Entropy of a five-state model with exclusions on the square lattice

Each site of the infinite square lattice is in one of the states a, b, c, d, e. Nearest neighbours must form one of the pairs aa, ab, ac, bb, bd, ce, in either order. All allowed configurations have weight 1. Bound κ = lim Z^(1/N), where Z sums these weights on a rectangle of N sites with free boundaries. The entropy per site is ln κ.

Bounds are rounded outwards (lower ones down, upper ones up), and the gaps between them come from the printed numbers.

Let λₙ and μₙ be the growth factors of Z per row on an open strip and on a cylinder, with rows of n sites. Building Z column by column instead uses a matrix S that is symmetric, because the weights are mirror symmetric. Rayleigh's principle for S, with half of a strip as trial vector, gives κ^(n−m) ≥ λₙ/λₘ for odd m < n, and tr Sⁿ gives κⁿ ≤ μₙ for even n (Calkin–Wilf).

Each growth factor is the top eigenvalue of a transfer matrix T. Rows equivalent under spatial symmetry form one class. Entry (i, j) sums the weights of all rows of class j that can follow one of class i. Rows that are forbidden, or that nothing can follow, are left out.

Strip of 1, on a, b, c, d, e: T = [1 1 1 0 0; 1 1 0 1 0; 1 0 0 0 1; 0 1 0 0 0; 0 0 1 0 0] maps (10, 10, 5, 4, 2) to (25, 24, 12, 10, 5), so 24/10 ≤ λ₁ ≤ 5/2. Numerically, λ₁ ≈ 2.4498.
Strip of 2, on aa, ab, ac, bb, bd, ce: T = [1 2 2 1 0 0; 1 2 1 1 1 0; 1 1 1 0 0 1; 1 2 0 1 2 0; 0 1 0 1 1 0; 0 0 1 0 0 1] maps (30, 30, 16, 30, 15, 4) to (152, 151, 80, 150, 75, 20), so 80/16 ≤ λ₂ ≤ 152/30. Numerically, λ₂ ≈ 5.0263. Closing it changes nothing, so μ₂ = λ₂.
Strip of 3, on aaa, aab, aac, aba, abb, abd, aca, ace, bab, bac, bbb, bbd, bdb, cac, cec, dbd, ece: T = [1 2 2 1 2 0 1 0 1 2 1 0 0 1 0 0 0; 1 2 1 1 2 1 1 0 1 1 1 1 0 0 0 0 0; 1 1 1 1 1 0 1 1 0 0 0 0 0 0 0 0 0; 1 2 2 1 2 0 0 0 1 2 1 0 1 1 0 0 0; 1 2 1 1 2 1 0 0 1 1 1 1 1 0 0 0 0; 0 1 0 0 1 0 0 0 1 1 1 0 1 0 0 0 0; 1 2 2 0 0 0 0 0 1 2 0 0 0 1 1 0 0; 0 0 1 0 0 0 0 0 0 1 0 0 0 1 1 0 0; 1 2 0 1 2 2 1 0 1 0 1 2 0 0 0 1 0; 1 1 0 1 1 1 1 1 0 0 0 0 0 0 0 0 0; 1 2 0 1 2 2 0 0 1 0 1 2 1 0 0 1 0; 0 1 0 0 1 0 0 0 1 0 1 1 1 0 0 0 0; 0 0 0 1 2 2 0 0 0 0 1 2 0 0 0 1 0; 1 0 0 1 0 0 1 2 0 0 0 0 0 0 0 0 1; 0 0 0 0 0 0 1 2 0 0 0 0 0 0 0 0 1; 0 0 0 0 0 0 0 0 1 0 1 0 1 0 0 0 0; 0 0 0 0 0 0 0 0 0 0 0 0 0 1 1 0 0] maps (211, 205, 102, 211, 205, 99, 123, 26, 209, 101, 209, 98, 120, 57, 17, 51, 7) to (2246, 2183, 1083, 2243, 2180, 1049, 1310, 277, 2228, 1080, 2225, 1046, 1275, 604, 182, 538, 74), so 538/51 ≤ λ₃ ≤ 182/17. Numerically, λ₃ ≈ 10.643.
Cylinder of 3, on aaa, aab, aac, abb, bbb, bbd: T = [1 3 3 3 1 0; 1 3 2 3 1 1; 1 2 2 1 0 0; 1 3 1 3 1 2; 1 3 0 3 1 3; 0 1 0 2 1 2] has the characteristic factor x² − 10x + 4, so μ₃ = 5 + √21 ≈ 9.5826.
Cylinder of 4, on aaaa, aaab, aaac, aabb, abab, abac, abbb, abdb, acac, acec, bbbb, bbbd, bdbd, cece: T = [1 4 4 4 2 4 4 0 2 0 1 0 0 0; 1 4 3 4 2 3 4 1 1 0 1 1 0 0; 1 3 3 2 1 2 1 0 1 1 0 0 0 0; 1 4 2 4 2 2 4 2 0 0 1 2 0 0; 1 4 2 4 2 2 4 2 1 0 1 2 1 0; 1 3 2 2 1 2 1 1 1 1 0 0 0 0; 1 4 1 4 2 1 4 3 0 0 1 3 1 0; 0 1 0 2 1 1 3 2 0 0 1 2 1 0; 1 2 2 0 1 2 0 0 1 2 0 0 0 1; 0 0 1 0 0 1 0 0 1 2 0 0 0 1; 1 4 0 4 2 0 4 4 0 0 1 4 2 0; 0 1 0 2 1 0 3 2 0 0 1 3 1 0; 0 0 0 0 1 0 2 2 0 0 1 2 1 0; 0 0 0 0 0 0 0 0 1 2 0 0 0 1] maps (292, 287, 155, 283, 292, 155, 287, 153, 93, 22, 291, 153, 90, 7) to (6021, 5924, 3188, 5827, 6010, 3186, 5913, 3154, 1922, 454, 5999, 3152, 1859, 144), so 3186/155 ≤ μ₄ ≤ 1922/93. Numerically, μ₄ ≈ 20.604.

Each eigenvalue lies between a Rayleigh quotient and the largest ratio (Tv)ᵢ/vᵢ of a positive vector (Collatz–Wielandt), and what follows uses those enclosures unrounded, or the exact values. The table takes the best m, and gives the least gap so far in ln κ over the entropy, Δ ≈ 0.754 per site. The time at n = 5 includes finding μ₅.
n | m | κ ≥ | κ ≤ | gap/Δ | time
2 | 1 | 2.0516 | 2.2420 | 12% | <0.01 s
3 | 1 | 2.0842 | – | 9.7% | <0.01 s
4 | 3 | 2.1243 | 2.1306 | 0.39% | 0.01 s
5 | 3 | 2.1247 | – | 0.37% | 0.06 s
6 | 5 | 2.12524 | 2.12563 | 0.024% | 0.5 s
7 | 5 | 2.12524 | – | 0.024% | 0.6 s
8 | 7 | 2.125261 | 2.125295 | 0.0021% | 16 s

Parity matters here: μ₃^(1/3) = 2.1240 is below κ. The trial vector may also weight the states a, b, c, d, e along each side of the strip: (2, 2, 1, 1, 0) lifts √(λ₃/λ₁) from 2.08427 to 2.12490, and (2, 2, 1, 1, 0) lifts √(λ₅/λ₃) from 2.124720 to 2.125257.

Altogether 0.753894 ≤ ln κ ≤ 0.753911. With activities exp(∓0.01) for state a, μ₈ gives κ ≤ 2.115365 and κ ≤ 2.135379. By convexity, with κ ≥ 2.125261, its share ρ of the sites obeys 0.4667 ≤ ρ ≤ 0.4750.